Choosing operators to bound an observable: 5 electrons in 5 orbitals of the radical C#C[NH]

The radical C₂H₂N (SMILES C#C[NH], with its heavy atoms numbered from the left). Bond lengths in Å: C1–C2 1.24; C2–N 1.25; N–H5 1.01. We keep 5 electrons in 5 atom-centred combinations of ROHF/def2-SVP orbitals of the doublet, and freeze the other 16. They are 1 = sp(N→H5), 2 = s(H5), 3 = p(C2), 4 = p(N), 5 = p(C1).

Let a_p and b_p remove an up and a down electron from orbital p, and E_pq = a_p†a_q + b_p†b_q. Then H = Σ h_pq E_pq + ½ Σ (pq|rs) (E_pq E_rs − δ_qr E_ps) is defined by these rounded integrals, with h_pq = h_qp and (pq|rs) = (qp|rs) = (rs|pq). Any others are set to zero. That can drop small repulsion integrals, apart from their mean field, which we add to h. With that and the rounding, this H is only a model of the active space. Energies are in millihartree.
h11 = −2549, h22 = −1770, h33 = −1705, h44 = −2226, h55 = −1227, h12 = −444, h34 = −151, h35 = −150, h45 = 13
(11|11) = 929, (11|22) = 526, (11|33) = 348, (11|44) = 697, (11|55) = 200, (22|22) = 781, (22|33) = 248, (22|44) = 405, (22|55) = 161, (33|33) = 654, (33|44) = 364, (33|55) = 351, (44|44) = 699, (44|55) = 206, (55|55) = 601
(12|12) = 18, (13|13) = 2, (14|14) = 69, (24|24) = 6, (34|34) = 7, (35|35) = 7
(11|34) = −13, (11|35) = −12, (11|45) = 14, (22|12) = 33, (22|34) = −2, (22|35) = −5, (22|45) = 3, (33|34) = −11, (33|35) = −8, (44|12) = −13, (44|34) = −6, (44|35) = −12, (44|45) = 13, (55|34) = −12, (55|35) = −4, (55|45) = 10
(13|14) = −5, (14|15) = 2, (14|24) = 2

E₀ is the lowest energy of this finite-basis H for 5 electrons with total spin 1/2. ⟨H⟩ is linear in the moments γ_pq = ⟨E_pq⟩ and Γ(pq|rs) = ⟨E_pq E_rs⟩ − δ_qr γ_ps, the spin-free one- and two-electron reduced density matrices (RDMs). As H is real, we can take the state to be real, with γ_pq = γ_qp and Γ(pq|rs) = Γ(rs|pq) = Γ(qp|sr). Minimizing ⟨H⟩ over all values of the moments that meet a chosen set of necessary conditions is a semidefinite program, and gives a lower bound (the variational 2-RDM method, or bootstrap).

Our operators are the excitations E_pq, the triplet excitations M_pq = √6 b_p†a_q, the singlet pairs S_pq = b_q a_p + b_p a_q, the triplet pairs T_pq = √6 a_q a_p, the hole pairs S† and T†, and c_p = √2 a_p and c†. The square roots only clear fractions. Averaging a state over all directions of its spin leaves γ and Γ unchanged, so we always do so, for trial states too. Then γ and Γ determine the averages of our operators' products. Normal ordering gives
⟨E_pq†E_rs⟩ = δ_pr γ_qs + Γ(qp|rs)
⟨M_pq†M_rs⟩ = 3δ_pr γ_qs − Γ(qp|rs) − 2Γ(qs|rp)
⟨T_pq†T_rs⟩ = Γ(pr|qs) − Γ(ps|qr)
For holes, add 2δ_pq w_rs + 2δ_rs w_pq − δ_ps w_rq − δ_rq w_ps to each Γ(pq|rs), where w = δ − γ.

The N-representability conditions that we impose are:
- Sum rules, two for the number of electrons and one for the total spin: Σ γ_pp = 5, Σ_r Γ(pq|rr) = 4γ_pq and Σ Γ(pq|qp) = −4.
- Box bounds: 0 ≤ γ_pp ≤ 2, 0 ≤ Γ(pp|qq) ≤ 4, and any other γ is within ±1 and Γ within ±2.
- ⟨A†A⟩ ≥ 0 for each single operator A above.
- The square O†O has ⟨O†O⟩ ≥ 0 for every real combination O of the operators in a chosen basis, so that their moment matrix ⟨A†B⟩ is positive semidefinite. It has a block for each type of operator, and the constant 1 counts as type E. Complete blocks give the P (S, T), Q (S†, T†) and G (E, M) conditions.

This H is small enough to diagonalize, so we do that first. To make a trial state, we take the main kets of the exact lowest state, and optimize and round their amplitudes. This trial state, which we don't normalize, gives an upper bound. In its kets, pq creates the singlet pair a_p†b_q† + a_q†b_p†, pp creates a_p†b_p†, and a lone p creates a_p†.
ψ = 50|11 44 5⟩ − 49|11 33 4⟩ + 48|12 44 5⟩ + 46|11 34 5⟩ − 45|12 33 4⟩ + 39|12 34 5⟩ − 37|11 35 4⟩ + 36|11 33 5⟩ − 34|12 35 4⟩ − 32|11 55 4⟩ + 32|22 44 5⟩ + 30|11 44 3⟩ + 30|12 44 3⟩ + 28|12 33 5⟩ − 26|12 55 4⟩ − 26|22 33 4⟩ + 23|22 34 5⟩ + 21|22 44 3⟩ − 19|22 35 4⟩ − 15|22 55 4⟩ + 14|22 33 5⟩ − 13|11 55 3⟩ − 9|12 55 3⟩ − 5|22 55 3⟩ − 3|14 33 2⟩ − 3|14 35 2⟩
Its energy is U ≈ −7143.518, and its correlation energy, counted from the determinant of its most occupied natural orbitals, is 52. The orbitals hold 1.26, 0.74, 0.98, 1.15 and 0.87 electrons. By the gap we mean U minus the lower bound, and by a gain or loss a rise or fall of the lower bound. We also solve with complete blocks beforehand, and use that bound and E₀ to judge our progress and decide when to stop.

We want to bound X = Γ(12|12) in the lowest state with this number and spin. It is twice the amplitude for moving a pair between orbitals 1 and 2, and is 0.373 in ψ. That lowest state has ⟨H⟩ ≤ U, so we add that to the conditions, and find the least and the greatest X that they allow. We start from 50 operators, add 5 by a greedy search for the energy's bound, and drop 6 that add little to it. That gives this basis:
Complete blocks: S, S†
Block E: E11, E12, E33, E44, E55
Block T: all but T12 and T23
Block T†: all but T12†, T13†, T23† and T34†

We first find the interval that complete blocks allow, so that we can stop if ours gets nearly as narrow. At each step we look for single operators or groups of up to three that would rule out the solution at either end, and shortlist them by cheap estimates that use ψ. We try each candidate by solving for both ends again, and keep the one that narrows the interval most per operator. Those that we show or work through are picked afterwards: the winner, the best for each end and for the energy, and a sample that favours the better ones. We give each with the lowest eigenvalue that its block would have at each end's solution, and with what it would gain for the energy's own lower bound. The ends are rounded outwards, and their rises and falls follow from the rounded ends. Choices are made before rounding, and ties or very near ties are broken arbitrarily. Gains, losses and computed bounds follow from the rounded gaps, so a very small gain or loss shows as zero. Moments, matrix entries, weights and other diagnostics are each rounded from unrounded values, so they can disagree in the last digits, or show as zero when small. Numbers are computed in floating point unless they are called proved. Proved bounds are also rounded outwards, and the proof rounds U up. By the minimizer we mean the optimal moments, taken near their analytic centre if they aren't unique.

Step 1. Now 0.122 ≤ X ≤ 0.510, and the gap is 38.6. We try 21 candidates, and show 7.
The solution with the greatest X has Γ(34|43) = 0.36 (0.13 in ψ; coefficient 7 in ⟨H⟩, counting every term with this moment). For A = T34† and B = T45†,
⟨A†A⟩ = 6 − 3γ33 − 3γ44 + Γ(33|44) − Γ(34|43) = 0.19
⟨A†B⟩ = 3γ35 + Γ(34|45) − Γ(35|44) = 0.68, ⟨B†B⟩ = 6 − 3γ44 − 3γ55 + Γ(44|55) − Γ(45|54) = 1.71
So O = A − 0.4B has ⟨O†O⟩ = −0.080, against 0.050 in ψ.
add | eigenvalue at the least X | at the greatest | rise of the least X | fall of the greatest | gain for the energy
E21 | −0.0047 | −0.043 | 0.001 | 0.030 | 3.5
E22 | −0.023 | −0.047 | 0.000 | 0.012 | 0.1
E34 | −0.12 | −0.16 | 0.008 | 0.000 | 0.0
M11, M22 | −0.18 | 0.061 | 0.024 | 0.000 | 0.5
M31, M32 | 0.031 | −0.012 | 0.000 | 0.000 | 0.0
T23 | −0.60 | −0.69 | 0.000 | 0.000 | 0.0
T34† | −0.028 | −0.075 | 0.001 | 0.001 | 0.2
We keep E21, which moves an electron from sp(N→H5) to s(H5).

Step 2. Now 0.123 ≤ X ≤ 0.480, and the gap is 35.1. We try 20 candidates, and show 6.
The solution with the least X has γ22 = 0.65 (0.74 in ψ) and Γ(11|22) = 0.65 (0.55 in ψ). For A = M12 and B = M11,
⟨A†A⟩ = 3γ22 − 2Γ(11|22) − Γ(12|21) = 0
⟨A†B⟩ = 3γ12 − 3Γ(11|12) = 0.43, ⟨B†B⟩ = 3γ11 − 3Γ(11|11) = 1.72
So O = A − 0.2B has ⟨O†O⟩ = −0.10, against 0.27 in ψ.
add | at the least | at the greatest | rise | fall | energy
E13, E23, E25 | −0.20 | −0.23 | 0.000 | 0.000 | 0.0
E22 | −0.013 | −0.021 | 0.002 | 0.006 | 1.7
E35 | −0.15 | −0.24 | 0.001 | 0.000 | 0.0
M11, M12 | −0.10 | 0.0041 | 0.021 | 0.000 | 2.2
M11, M22 | −0.19 | 0.0032 | 0.028 | 0.000 | 2.9
M12, M22 | −0.10 | 0.058 | 0.020 | 0.000 | 1.4
We keep M11 and M22.

Step 3. Now 0.151 ≤ X ≤ 0.480, and the gap is 32.2. We try 23 candidates, and show 9.
The solution with the least X has Γ(12|22) = 0.138 (0.33 in ψ; coefficient 66 in ⟨H⟩), γ22 = 0.639 (0.74 in ψ), Γ(11|22) = 0.654 (0.55 in ψ), γ11 = 1.361, γ12 = 0.820, Γ(11|11) = 0.752, Γ(11|12) = 0.683, Γ(12|21) = 0.586 and Γ(22|22) = 0.03. For O = E12 − 0.9 E11 + 0.6 E22,
⟨O†O⟩ = [γ22 + Γ(12|21)] + 0.81[γ11 + Γ(11|11)] + 0.36[γ22 + Γ(22|22)] − 1.8[γ12 + Γ(11|12)] + 1.2Γ(12|22) − 1.08Γ(11|22) = 1.225 + 1.712 + 0.241 − 2.705 + 0.166 − 0.706 = −0.067, against 0.20 in ψ.
add | at the least | at the greatest | rise | fall | energy
E13, E23 | 0 | −0.026 | 0.000 | 0.000 | 0.1
E13, E23, E25 | −0.14 | −0.23 | 0.000 | 0.000 | 0.1
E22 | −0.085 | −0.021 | 0.015 | 0.006 | 1.1
E22, E34, E43 | −0.31 | −0.23 | 0.072 | 0.028 | 14.9
E53 | −0.0059 | −0.047 | 0.000 | 0.000 | 0.0
E54 | −0.029 | −0.00062 | 0.002 | 0.000 | 0.4
M21 | −0.068 | 0.0004 | 0.004 | 0.000 | 0.1
T13†, T23† | −0.68 | −0.71 | 0.001 | 0.001 | 0.0
T34† | −0.10 | −0.031 | 0.001 | 0.000 | 1.2
We keep E22, E34 and E43.

Step 4. Now 0.223 ≤ X ≤ 0.452, and the gap is 17.27. We try 25 candidates, and show 6.
The solution with the greatest X has Γ(13|52) = 0.15 (−0.30 in ψ; coefficient 0 in ⟨H⟩). For A = M12, B = M11 and C = M35,
⟨A†A⟩ = 3γ22 − 2Γ(11|22) − Γ(12|21) = 0.86
⟨A†B⟩ = 3γ12 − 3Γ(11|12) = 1.12, ⟨B†B⟩ = 3γ11 − 3Γ(11|11) = 1.50
⟨A†C⟩ = −Γ(12|53) − 2Γ(13|52) = −0.45, ⟨B†C⟩ = −Γ(11|35) − 2Γ(13|51) = 0.05, ⟨C†C⟩ = 3γ55 − 2Γ(33|55) − Γ(35|53) = 1.09
So O = A − 0.7B + 0.4C has ⟨O†O⟩ = −0.19, against 0.19 in ψ.
add | at the least | at the greatest | rise | fall | energy
E45 | −0.24 | −0.049 | 0.008 | 0.002 | 1.64
E54 | −0.11 | −0.050 | 0.004 | 0.003 | 1.03
M12 | −0.000054 | −0.0010 | 0.000 | 0.000 | 0.00
M12, M35 | −0.15 | −0.14 | 0.001 | 0.000 | 0.01
M12, M35, M45 | −0.19 | −0.22 | 0.001 | 0.000 | 0.06
T34† | −0.12 | 0 | 0.005 | 0.000 | 0.76
We keep E45, which moves an electron from p(C1) to p(N).

Step 5. Now 0.231 ≤ X ≤ 0.450, and the gap is 15.63. We try 24 candidates, and show 7.
The solution with the least X has Γ(12|53) = 0.15 (0.60 in ψ; coefficient 0 in ⟨H⟩) and Γ(11|35) = 0.97 (0.78 in ψ; coefficient −24 in ⟨H⟩). For A = E11, B = E12 and C = E35,
⟨A†A⟩ = γ11 + Γ(11|11) = 2.09
⟨A†B⟩ = γ12 + Γ(11|12) = 1.53, ⟨B†B⟩ = γ22 + Γ(12|21) = 1.25
⟨A†C⟩ = Γ(11|35) = 0.97, ⟨B†C⟩ = Γ(12|53) = 0.15, ⟨C†C⟩ = γ55 + Γ(35|53) = 1.15
So O = A − B − 0.6C has ⟨O†O⟩ = −0.29, against 0.26 in ψ.
add | at the least | at the greatest | rise | fall | energy
E35 | −0.27 | −0.29 | 0.007 | 0.008 | 1.45
E54 | −0.014 | −0.033 | 0.001 | 0.004 | 0.52
M12 | −0.000023 | −0.000039 | 0.000 | 0.000 | 0.00
M12, M35 | −0.20 | −0.16 | 0.000 | 0.000 | 0.00
M12, M35, M43 | −0.33 | −0.21 | 0.002 | 0.000 | 0.05
M12, M43 | −0.041 | −0.00014 | 0.002 | 0.000 | 0.05
M35 | −0.00018 | −0.000051 | 0.000 | 0.000 | 0.00
We keep E35, which moves an electron from p(C1) to p(C2).

Step 6. Now 0.238 ≤ X ≤ 0.442, and the gap is 14.18. We try 21 candidates, and show 10.
The solution with the least X has γ22 = 0.67 (0.74 in ψ) and Γ(12|21) = 0.59 (0.54 in ψ; coefficient 18 in ⟨H⟩). For A = M11, B = M22 and C = M55,
⟨A†A⟩ = 3γ11 − 3Γ(11|11) = 1.7624
⟨A†B⟩ = −Γ(11|22) − 2Γ(12|21) = −1.7626, ⟨B†B⟩ = 3γ22 − 3Γ(22|22) = 1.7627
⟨A†C⟩ = −Γ(11|55) − 2Γ(15|51) = 0.089, ⟨B†C⟩ = −Γ(22|55) − 2Γ(25|52) = 0.038, ⟨C†C⟩ = 3γ55 − 3Γ(55|55) = 2.36
So O = A + B − 0.05C has ⟨O†O⟩ = −0.0069, against 0.012 in ψ.
add | at the least | at the greatest | rise | fall | energy
E13, E23 | 0 | −0.0061 | 0.000 | 0.000 | 0.00
E53 | −0.026 | −0.0025 | 0.003 | 0.000 | 0.27
E53, E54 | −0.083 | −0.044 | 0.006 | 0.001 | 0.82
E54 | −0.061 | −0.027 | 0.003 | 0.001 | 0.47
M21, M34 | −0.044 | −0.000002 | 0.001 | 0.000 | 0.03
M35 | −0.000044 | 0 | 0.000 | 0.000 | 0.00
M55 | −0.0034 | −0.000067 | 0.002 | 0.000 | 0.07
T13†, T23† | −0.14 | −0.028 | 0.001 | 0.000 | 0.05
T23† | −0.0075 | −0.000002 | 0.000 | 0.000 | 0.00
T34† | −0.00060 | 0 | 0.000 | 0.000 | 0.01
We keep E54, which moves an electron from p(N) to p(C1).

Step 7. Now 0.241 ≤ X ≤ 0.441, and the gap is 13.71. We try 21 candidates, and show 7.
The solution with the least X has γ22 = 0.67 (0.74 in ψ) and Γ(12|21) = 0.59 (0.54 in ψ; coefficient 18 in ⟨H⟩). For A = M11, B = M22 and C = M44,
⟨A†A⟩ = 3γ11 − 3Γ(11|11) = 1.7605
⟨A†B⟩ = −Γ(11|22) − 2Γ(12|21) = −1.76084, ⟨B†B⟩ = 3γ22 − 3Γ(22|22) = 1.7612
⟨A†C⟩ = −Γ(11|44) − 2Γ(14|41) = 0.250, ⟨B†C⟩ = −Γ(22|44) − 2Γ(24|42) = −0.205, ⟨C†C⟩ = 3γ44 − 3Γ(44|44) = 2.31
So O = A + B − 0.02C has ⟨O†O⟩ = −0.00086, against 0.0071 in ψ.
add | at the least | at the greatest | rise | fall | energy
E15, E25 | −0.042 | −0.0054 | 0.001 | 0.000 | 0.19
E53 | −0.037 | −0.0075 | 0.003 | 0.000 | 0.35
M33, M43, M53 | −0.044 | −0.00038 | 0.005 | 0.000 | 1.34
M44 | −0.00044 | −0.000007 | 0.000 | 0.000 | 0.02
M45 | −0.000025 | −0.000002 | 0.000 | 0.000 | 0.00
M55 | −0.0031 | −0.000054 | 0.001 | 0.000 | 0.07
T34† | −0.011 | 0.0065 | 0.000 | 0.000 | 0.01
We keep E53, which moves an electron from p(C2) to p(C1).

Step 8. Now 0.244 ≤ X ≤ 0.441, and the gap is 13.36. We try 21 candidates, and show 9.
The solution with the least X has γ22 = 0.67 (0.74 in ψ) and Γ(12|21) = 0.59 (0.54 in ψ; coefficient 18 in ⟨H⟩). For A = M22, B = M11 and C = M12,
⟨A†A⟩ = 3γ22 − 3Γ(22|22) = 1.76546
⟨A†B⟩ = −Γ(11|22) − 2Γ(12|21) = −1.76438, ⟨B†B⟩ = 3γ11 − 3Γ(11|11) = 1.76331
⟨A†C⟩ = −3Γ(12|22) = −0.66531, ⟨B†C⟩ = 3γ12 − 3Γ(11|12) = 0.66348, ⟨C†C⟩ = 3γ22 − 2Γ(11|22) − Γ(12|21) = 0.2572
So O = A + 0.93B + 0.2C has ⟨O†O⟩ = −0.00022, against 0.010 in ψ.
add | at the least | at the greatest | rise | fall | energy
M12 | −0.00014 | −0.000010 | 0.000 | 0.000 | 0.01
M12, M33, M34 | −0.010 | −0.000046 | 0.002 | 0.000 | 0.09
M33, M34, M55 | −0.026 | −0.00020 | 0.008 | 0.000 | 0.50
M33, M43, M55 | −0.048 | −0.00044 | 0.011 | 0.000 | 1.21
M34 | −0.000019 | 0 | 0.000 | 0.000 | 0.00
M45 | −0.000039 | −0.000002 | 0.000 | 0.000 | 0.00
M54 | −0.000027 | −0.000001 | 0.000 | 0.000 | 0.00
T23 | 0 | −0.0041 | 0.000 | 0.000 | 0.00
T13†, T23† | 0 | −0.0086 | 0.000 | 0.000 | 0.00
We keep M33, M43 and M55.

Step 9. Now 0.255 ≤ X ≤ 0.441, and the gap is 12.15. We try 19 candidates, and show 10.
The solution with the least X has Γ(35|53) = 0.25 (0.15 in ψ; coefficient 7 in ⟨H⟩). For A = M33, B = M43, C = M55 and D = M34,
⟨A†A⟩ = 3γ33 − 3Γ(33|33) = 1.9345
⟨A†B⟩ = −3Γ(33|34) = −0.9499, ⟨B†B⟩ = 3γ33 − 2Γ(33|44) − Γ(34|43) = 0.952
⟨A†C⟩ = −Γ(33|55) − 2Γ(35|53) = −1.2051, ⟨B†C⟩ = −Γ(34|55) − 2Γ(35|54) = −0.1141, ⟨C†C⟩ = 3γ55 − 3Γ(55|55) = 2.307
⟨A†D⟩ = 3γ34 − 3Γ(33|34) = 1.1244, ⟨B†D⟩ = −3Γ(34|34) = −0.525, ⟨C†D⟩ = −Γ(34|55) − 2Γ(35|54) = −0.114, ⟨D†D⟩ = 3γ44 − 2Γ(33|44) − Γ(34|43) = 1.339
So O = A + 0.8B + 0.54C − 0.5D has ⟨O†O⟩ = −0.012, against 0.20 in ψ.
add | at the least | at the greatest | rise | fall | energy
M12 | −0.034 | −0.000017 | 0.001 | 0.000 | 0.05
M34 | −0.034 | −0.00042 | 0.006 | 0.000 | 1.33
M34, M35, M53 | −0.066 | −0.0024 | 0.012 | 0.001 | 2.18
M34, M53 | −0.054 | −0.0015 | 0.009 | 0.001 | 1.82
M34, M54 | −0.052 | −0.0013 | 0.008 | 0.001 | 1.94
M35 | −0.0029 | −0.000037 | 0.001 | 0.000 | 0.11
M44 | −0.0014 | −0.000003 | 0.001 | 0.000 | 0.05
M45 | −0.000026 | −0.000008 | 0.000 | 0.000 | 0.10
M54 | −0.032 | −0.00082 | 0.005 | 0.001 | 1.32
T34† | −0.00051 | 0.0086 | 0.000 | 0.000 | 0.00
We keep M34, which moves an electron from p(N) to p(C2) and flips its spin.

Step 10. Now 0.261 ≤ X ≤ 0.441, and the gap is 10.82. We try 17 candidates, and show 7.
The solution with the least X has Γ(15|51) = −0.615 (−0.56 in ψ; coefficient 0 in ⟨H⟩), γ55 = 0.873, Γ(15|52) = −0.392 and Γ(25|52) = −0.319. For O = E15 + 0.7 E25,
⟨O†O⟩ = [γ55 + Γ(15|51)] + 0.49[γ55 + Γ(25|52)] + 1.4Γ(15|52) = 0.2580 + 0.2715 − 0.5488 = −0.0193, against 0.012 in ψ.
add | at the least | at the greatest | rise | fall | energy
E15, E25 | −0.013 | −0.0034 | 0.000 | 0.001 | 0.00
M12, M35, M45 | −0.086 | −0.0072 | 0.016 | 0.001 | 1.51
M12, M45, M53 | −0.11 | −0.0022 | 0.007 | 0.001 | 0.88
M35, M53, M54 | −0.057 | −0.0057 | 0.016 | 0.001 | 1.62
M44 | −0.026 | −0.0015 | 0.003 | 0.001 | 0.86
M53 | −0.033 | −0.0010 | 0.003 | 0.001 | 0.49
M54 | −0.019 | −0.00083 | 0.002 | 0.001 | 0.61
We keep M12, M35 and M45.

Step 11. Now 0.277 ≤ X ≤ 0.440, and the gap is 9.31. We try 13 candidates, and show 7.
The solution with the least X has Γ(15|51) = −0.600 (−0.56 in ψ; coefficient 0 in ⟨H⟩), γ55 = 0.8748, Γ(15|52) = −0.398 and Γ(25|52) = −0.318. For O = E15 + 0.7 E25,
⟨O†O⟩ = [γ55 + Γ(15|51)] + 0.49[γ55 + Γ(25|52)] + 1.4Γ(15|52) = 0.2748 + 0.2728 − 0.5572 = −0.0096, against 0.012 in ψ.
add | at the least | at the greatest | rise | fall | energy
E14, E23, E25 | −0.020 | 0 | 0.001 | 0.000 | 0.02
E15, E25 | −0.0067 | −0.0037 | 0.001 | 0.000 | 0.01
M21 | −0.041 | −0.0046 | 0.003 | 0.000 | 0.16
M44 | −0.0038 | −0.0017 | 0.002 | 0.001 | 0.47
M53, M54 | −0.034 | −0.015 | 0.008 | 0.002 | 1.46
M54 | −0.0032 | −0.00046 | 0.001 | 0.000 | 0.13
T13† | −0.0038 | −0.0020 | 0.000 | 0.000 | 0.00
We keep M53 and M54.

Step 12. Now 0.285 ≤ X ≤ 0.438, and the gap is 7.85. We try 11 candidates, and show 8.
The solution with the least X has Γ(12|12) = 0.29 (0.37 in ψ; coefficient 18 in ⟨H⟩) and γ22 = 0.70 (0.74 in ψ). For A = M11, B = M12, C = M21 and D = M34,
⟨A†A⟩ = 3γ11 − 3Γ(11|11) = 1.7448
⟨A†B⟩ = 3γ12 − 3Γ(11|12) = 0.7859, ⟨B†B⟩ = 3γ22 − 2Γ(11|22) − Γ(12|21) = 0.368
⟨A†C⟩ = −3Γ(11|12) = −1.9249, ⟨B†C⟩ = −3Γ(12|12) = −0.8569, ⟨C†C⟩ = 3γ11 − 2Γ(11|22) − Γ(12|21) = 2.140
⟨A†D⟩ = −Γ(11|34) − 2Γ(13|41) = −0.039, ⟨B†D⟩ = −Γ(12|43) − 2Γ(13|42) = 0.098, ⟨C†D⟩ = −Γ(12|34) − 2Γ(14|32) = −0.079, ⟨D†D⟩ = 3γ44 − 2Γ(33|44) − Γ(34|43) = 1.39
So O = A − 0.8B + 0.6C + 0.1D has ⟨O†O⟩ = −0.013, against 0.058 in ψ.
add | at the least | at the greatest | rise | fall | energy
E14, E15, E25 | −0.0028 | −0.00087 | 0.000 | 0.000 | 0.00
E14, E23, E25 | −0.0081 | 0 | 0.000 | 0.000 | 0.00
M13, M41, M42 | 0 | −0.0052 | 0.000 | 0.000 | 0.00
M14, M41, M42 | 0 | −0.0025 | 0.000 | 0.000 | 0.00
M21 | −0.060 | −0.0012 | 0.004 | 0.000 | 0.29
M44 | −0.011 | −0.0068 | 0.003 | 0.002 | 0.57
T23 | −0.012 | −0.0027 | 0.000 | 0.000 | 0.00
T13† | 0.019 | −0.0043 | 0.000 | 0.000 | 0.00
We keep M44, which flips the spin in p(N).

We have added 20 operators. We stop here to keep the program small. A greedy search for the energy's bound, in which we allow larger groups, would have added the constant, E21, E22, E34, E35, E43, E45, M11, M12, M21, M22, M33, M34, M35, M43, M44, M45, M53, M54 and M55 instead.
basis | least X | greatest X | energy's gap
chosen for X | 0.288 | 0.436 | 7.28
chosen for the energy | 0.289 | 0.438 | 7.65
complete | 0.302 | 0.431 | 5.74

For a proof, we bound H + fX from below with our basis, where 1/|f| is about the multiplier of the energy condition at each end. The certificates, rounded to rational numbers and verified in exact arithmetic, prove that in every state with this number and spin:
⟨H⟩ + 190X ≥ −7088.80, so ⟨H⟩ ≤ −7143.51 gives X ≥ 0.287.
⟨H⟩ − 200X ≥ −7230.67, so ⟨H⟩ ≤ −7143.51 gives X ≤ 0.436.
So we have proved 0.287 ≤ X ≤ 0.436 in the lowest state of this H with this number and spin. The exact state from our earlier diagonalization has X ≈ 0.373.